The equation of state of the spinless model with two repulsions on the comb

Spinless fermions move on an infinite one-dimensional lattice with sites A and B in each cell. Each cell's bonds, with the far end's cell offset in brackets, are of four types:
  α (backbone): A–A(1), with t = 1, V = 4
  β (teeth): A–B, with t = 1.5, V = 4
  γ (farther pairs): A–B(1), B–A(1), with t = 0, V = 2
  δ (farther pairs): A–A(2), with t = 0, V = 2
Coordination numbers are 7 for A, and 3 for B.

  H = Σ_bonds [−t T_ij + V n_i n_j],

with T_ij = c†_i c_j + h.c. and n_i = c†_i c_i. Let e(n) be the ground-state energy per site at n fermions per site. What do bounds on it prove about the chemical potential, the charge gap at n = 1/2 and phase separation?

Bounds are rounded outwards (lower ones down, upper ones up), and the lines' intercepts down. Percentages come from the printed numbers.

Lower bounds come from Anderson's argument. In a symmetry-averaged state equivalent terms have equal means, so one cell of H − μ Σ n_i has the same mean as any cluster operator h with the same total coefficient for each type of term. That mean is at least the lowest level of h over all particle numbers. The coefficients are optimized on the sites A0 A1 B1 A2 B2 A3, and then on A0 B0 A1 B1 A2 B2 A3 B3 A4 B4 A5 B5 A6, in 3 s a point. Sites are named by position, so B1 is site B of cell 1. Upper bounds are from matrix-product states of bond dimension up to 56. The gap between the two is given relative to the energy that the upper bound gains over uncorrelated sites, filled at random.

At n = 1/2, with sites numbered from 1 as listed, the coefficients on six sites, at μ = 4.087, round to
  h = −0.605(T_12 + T_46)/2 − 0.395 T_24 − 1.5(T_23 + T_45)/2 + 0.37(n_1 n_2 + n_4 n_6)/2 + 3.63 n_2 n_4 + 4(n_2 n_3 + n_4 n_5)/2 + 0.336(n_1 n_3 + n_5 n_6)/2 + 3.664(n_2 n_5 + n_3 n_4)/2 + 2(n_1 n_4 + n_2 n_6)/2 − 0.421(n_1 + n_6)/2 − 3.666(n_2 + n_4)/2 − 4.087(n_3 + n_5)/2.
With 0, 1, 2, … fermions the lowest levels are about 0.00, −2.91, −4.599, −4.598, −4.578, −1.50, 5.83. The proved minimum gives e ≥ [−4.5987 + 4.087]/2 ≥ −0.2559.

The table's other lower bounds, including all those on 13 sites, come from separate certificates that are not shown. Unless stated otherwise, what follows uses the better lower bound in each row. Each certificate holds at every density, as a line of slope μ below e(n).
n | lower bound, 6 sites | lower bound, 13 sites | upper bound | uncorrelated sites | gap | the better bound's line
1/6 | −0.4249 | −0.3763 | −0.3628 | 0.1944 | 2.4% | −0.2558 − 0.723n
1/4 | −0.4310 | −0.3870 | −0.3774 | 0.4375 | 1.2% | −0.4743 + 0.349n
1/3 | −0.3964 | −0.3453 | −0.3371 | 0.7778 | 0.74% | −0.523 + 0.533n
3/8 | −0.3708 | −0.3230 | −0.3151 | 0.9844 | 0.61% | −0.5233 + 0.534n
1/2 | −0.2559 | −0.2541 | −0.2539 | 1.7500 | 0.010% | −2.3731 + 4.238n
2/3 | 1.0462 | 1.0730 | 1.0908 | 3.1111 | 0.88% | −6.1437 + 10.825n
3/4 | 2.0913 | 2.1375 | 2.1524 | 3.9375 | 0.83% | −8.6198 + 14.343n
5/6 | 3.4422 | 3.4664 | 3.4837 | 4.8611 | 1.3% | −11.502 + 17.962n
7/8 | 4.2301 | 4.2740 | 4.2871 | 5.3594 | 1.2% | −13.8298 + 20.69n
Exactly, e(0) = 0 and e(1) = 7.

Since e is convex, its slopes on either side of n lie between those of any chords to a lower and a higher density. The best chords give:
  n = 1/6: μ ≥ (−0.3763 − 0)/(1/6) ≥ −2.26 and μ ≤ (−0.3774 + 0.3763)/(1/12) ≤ −0.01
  n = 1/4: μ ≥ (−0.3870 + 0.3628)/(1/12) ≥ −0.30 and μ ≤ (−0.2539 + 0.3870)/0.25 ≤ 0.54
  n = 1/3: μ ≥ (−0.3453 + 0.3774)/(1/12) ≥ 0.38 and μ ≤ (−0.2539 + 0.3453)/(1/6) ≤ 0.55
  n = 3/8: μ ≥ (−0.3230 + 0.3774)/0.125 ≥ 0.43 and μ ≤ (−0.2539 + 0.3230)/0.125 ≤ 0.56
  n = 1/2: μ ≥ (−0.2541 + 0.3371)/(1/6) ≥ 0.49 and μ ≤ (1.0908 + 0.2541)/(1/6) ≤ 8.07
  n = 2/3: μ ≥ (1.0730 + 0.2539)/(1/6) ≥ 7.96 and μ ≤ (2.1524 − 1.0730)/(1/12) ≤ 12.96
  n = 3/4: μ ≥ (2.1375 − 1.0908)/(1/12) ≥ 12.56 and μ ≤ (3.4837 − 2.1375)/(1/12) ≤ 16.16
  n = 5/6: μ ≥ (3.4664 − 2.1524)/(1/12) ≥ 15.76 and μ ≤ (4.2871 − 3.4664)/(1/24) ≤ 19.70
  n = 7/8: μ ≥ (4.2740 − 3.4837)/(1/24) ≥ 18.96 and μ ≤ (7 − 4.2740)/0.125 ≤ 21.81
The charge gap at n = 1/2, the jump of the slope, is at most 8.07 − 0.49 = 7.58. Chords cannot show that it is positive.

If two densities coexist, e is linear between them. That rules out these pairs, and any that enclose them:
  0 and 1/4: mixed with weights 1/3 and 2/3, they have energy at least −0.2580, but e(1/6) ≤ −0.3628;
  1/6 and 1/3: mixed with weights 1/2 and 1/2, they have energy at least −0.3608, but e(1/4) ≤ −0.3774;
  3/8 and 2/3: mixed with weights 4/7 and 3/7, they have energy at least 0.2752, but e(1/2) ≤ −0.2539;
  1/2 and 3/4: mixed with weights 1/3 and 2/3, they have energy at least 1.3403, but e(2/3) ≤ 1.0908;
  2/3 and 5/6: mixed with weights 1/2 and 1/2, they have energy at least 2.2697, but e(3/4) ≤ 2.1524;
  3/4 and 7/8: mixed with weights 1/3 and 2/3, they have energy at least 3.5618, but e(5/6) ≤ 3.4837;
  5/6 and 1: mixed with weights 3/4 and 1/4, they have energy at least 4.3498, but e(7/8) ≤ 4.2871.

At a given μ the density minimizes e − μn. A line a + sn and a trial value Φ of e − μn then require a + (s − μ)n ≤ Φ.
  At μ = 3.5 the state with n = 1/2 reaches −2.0039, so n ≥ (−2.0039 + 0.5233)/(0.534 − 3.5) ≥ 0.49 and n ≤ (−2.0039 + 2.3731)/(4.238 − 3.5) ≤ 0.51.
  At μ = 8 the state with n = 1/2 reaches −4.2539, so n ≥ (−4.2539 + 2.3731)/(4.238 − 8) ≥ 0.49 and n ≤ (−4.2539 + 6.1437)/(10.825 − 8) ≤ 0.67.
  At μ = 12 the state with n = 2/3 reaches −6.9092, so n ≥ (−6.9092 + 6.1437)/(10.825 − 12) ≥ 0.65 and n ≤ (−6.9092 + 8.6198)/(14.343 − 12) ≤ 0.74.
  At μ = 16.5 the state with n = 5/6 reaches −10.2663, so n ≥ (−10.2663 + 8.6198)/(14.343 − 16.5) ≥ 0.76 and n ≤ (−10.2663 + 11.5020)/(17.962 − 16.5) ≤ 0.85.